Moment hierarchy for the spin-1/2 anisotropic XY model on a modulated face-centred cubic lattice, J = (0.4, 0.5, 1), η = 0.5

Spins 1/2 with Pauli matrices X, Y, Z sit on an infinite face-centred cubic lattice with a periodic pattern of couplings. Its 3D cell has four sites (A1 to A4), and A2(0,1,0) is A2 shifted by (0,1,0) cells. Each cell's 24 bonds form three symmetry classes:
class 1, J₁ = 0.4: A1–A2(0,1,0), A1–A3(0,1,0), A1–A4, A2–A3, A2–A4(0,−1,0), A3–A4(0,−1,0) (making tetrahedra)
class 2, J₂ = 0.5: A1–A2(0,0,−1), A1–A3(1,0,0), A1–A4(1,0,−1), A2–A3(1,0,1), A2–A4(1,0,0), A3–A4(0,0,−1) (making tetrahedra)
class 3, J₃ = 1: A1–A2, A1–A2(0,1,−1), A1–A3, A1–A3(1,1,0), A1–A4(1,0,0), A1–A4(0,0,−1), A2–A3(1,0,0), A2–A3(0,0,1), A2–A4, A2–A4(1,−1,0), A3–A4, A3–A4(0,−1,−1) (making a connected net)
H = Σ J (XᵢXⱼ + η YᵢYⱼ) counts each bond once, with η = 0.5. Bound the ground-state energy per site, e.

Bounds and proved ranges are rounded outwards (lower ends down, upper ends up). Gaps and percentages come from the printed numbers.

Let x₁, x₂, x₃ be the means of ⟨XX⟩ over each class and y₁, y₂, y₃ those of ⟨YY⟩ over each class. Then e = 0.6 x₁ + 0.75 x₂ + 3x₃ + 0.3 y₁ + 0.375 y₂ + 1.5 y₃. One bond splits into blocks with ZZ = −1 and 1, with levels −0.6, 0.6, −0.2, 0.2 in class 1; −0.75, 0.75, −0.25, 0.25 in class 2; −1.5, 1.5, −0.5, 0.5 in class 3. Term by term, e ≥ −(3/2) × 0.6 − (3/2) × 0.75 − 3 × 1.5 = −6.5250.

Any state bounds e from above. These repeat a unit along the given cell vectors, perhaps with commuting or disjoint gates on top, so that interval arithmetic can evaluate them on the infinite lattice.
optimized unit | repeated by | e ≤
eight unentangled spins | (1,1,0) (1,0,1) (0,1,1) | −1.65 + 10⁻⁶
eight spins with 48 commuting gates exp(−iθSᶻSᶻ), one a bond, in local axes | (1,1,0) (1,0,1) (0,1,1) | −1.7255
one 16-site cluster | (1,0,1) (1,0,−1) (0,2,0) | −1.6903
one 16-site cluster joined by four 4-site gates | (1,0,1) (1,0,−1) (0,2,0) | −1.7112

The matrix ⟨P†Q⟩ over any list of operators is positive semidefinite in every state. A ground state averaged over symmetries keeps its energy, so entries can be equated under translations and 24 point operations, and many vanish or coincide by spin symmetries and time reversal. Optimizing over the remaining entries, or moments, is a semidefinite program, whose dual certificate is verified in interval arithmetic. The list is centred on A1, with 1 included, and reach is the sum of an operator's sites' distances from the centre, in bonds. For example, with A1, A4, A2(0,0,−1), A2 as sites 0 to 3, the matrix's real part includes
P \ Q | X₀ | X₁ | X₂ | iZ₀Y₂ | iZ₀Y₃
X₀ | 1 | x₁ | x₂ | y₂ | y₃
X₁ | x₁ | 1 | ⟨X₁X₂⟩ | 0 | 0
X₂ | x₂ | ⟨X₁X₂⟩ | 1 | −⟨Z₀Z₂⟩ | 0
iZ₀Y₂ | y₂ | 0 | −⟨Z₀Z₂⟩ | 1 | ⟨Y₂Y₃⟩
iZ₀Y₃ | y₃ | 0 | 0 | ⟨Y₂Y₃⟩ | 1

rung | operators added (how many) | moments | e ≥ | relative gap to −1.7255 | seconds
1 | X, Y, Z to reach 1 (39); H's own bond strings to reach 1 (24) | 27 | −1.9163 | 11% | <0.1
2 | X, Y, Z to reach 2 (165); H's own bond strings to reach 2 (72) | 363 | −1.9091 | 11% | 0.3
3 | other Pauli strings on bonds to reach 2 (252) | 1239 | −1.7665 | 2.4% | 2
4 | X, Y, Z to reach 3 (441) | 1437 | −1.7544 | 1.7% | 5

Starting from rung 3's −1.7665, each group of operators is either dropped or extended by one shell, and the extensions' gains were used to choose rung 4:
operators | e ≥ if dropped | next reach (how many) | moments | e ≥ if extended
X, Y, Z | −1.8640 | 3 (441) | 1437 | −1.7544
H's own bond strings | −1.7665 | 3 (240) | 2550 | −1.7665
other Pauli strings on bonds | −1.9091 | not run | – | –
Dropping other Pauli strings on bonds costs most, 0.1426 or 348% of that rung's gap. Of the extensions that were run, that of X, Y, Z gains most, 0.0121 or 30% of that rung's gap.

Rung 4 raises the −6.5250 found by hand to −1.7544, with a separate certificate that isn't printed. So −1.7544 ≤ e ≤ −1.7255, which is 0.0755 to 0.1044 below the unentangled state's −1.65. Diagonalizing 16 sites with periods (1,1,1) (1,1,−1) (1,−1,1) gives an uncertified −1.5247, which the upper bound rules out for the infinite lattice. Minimizing and maximizing a mean under rung 3 and e ≤ −1.7255 bounds it too.
symmetry-averaged mean | rung 4, uncertified | best trial state | proved range
x₁ | 0.864 | 0.948 | 0.406 to 0.979
x₂ | 0.863 | 0.949 | 0.404 to 0.979
x₃ | −0.906 | −0.956 | not run
y₁ | −0.014 | −0.006 | not run
y₂ | −0.020 | −0.012 | not run
y₃ | −0.127 | −0.087 | −0.273 to −0.051
XX on A1–A1(1,0,0) (2 steps) | −0.854 | not run | −0.979 to −0.290
XX on A1–A2(1,0,0) (2 steps) | 0.878 | not run | 0.505 to 0.981
XX on A1–A2(0,−1,0) (3 steps) | 0.860 | not run | 0.397 to 0.986
XX on A1–A2(0,0,1) (3 steps) | 0.860 | not run | not run

At other values of η, rung 3 and a state with commuting gates, its repeating unit and angles chosen afresh for each row, give these bounds, beside some of the rung's uncertified means:
η | e ≥ | e ≤ | relative gap | y₁ | y₂ | y₃ | XX on A1–A1(1,0,0)
−0.1 | −1.6555 | −1.6538 | 0.10% | 0.01 | 0.01 | 0.03 | −0.99
0.1 | −1.6550 | −1.6535 | 0.091% | −0.01 | −0.01 | −0.03 | −0.99
0.3 | −1.6928 | −1.6793 | 0.80% | −0.01 | −0.02 | −0.09 | −0.93
0.7 | −1.8770 | −1.7877 | 5.0% | −0.01 | −0.02 | −0.21 | −0.64
0.9 | −2.0287 | −1.8627 | 8.9% | 0.06 | 0.05 | −0.32 | −0.37
1.3 | −2.5017 | −2.3561 | 6.2% | 0.58 | 0.58 | −0.72 | 0.04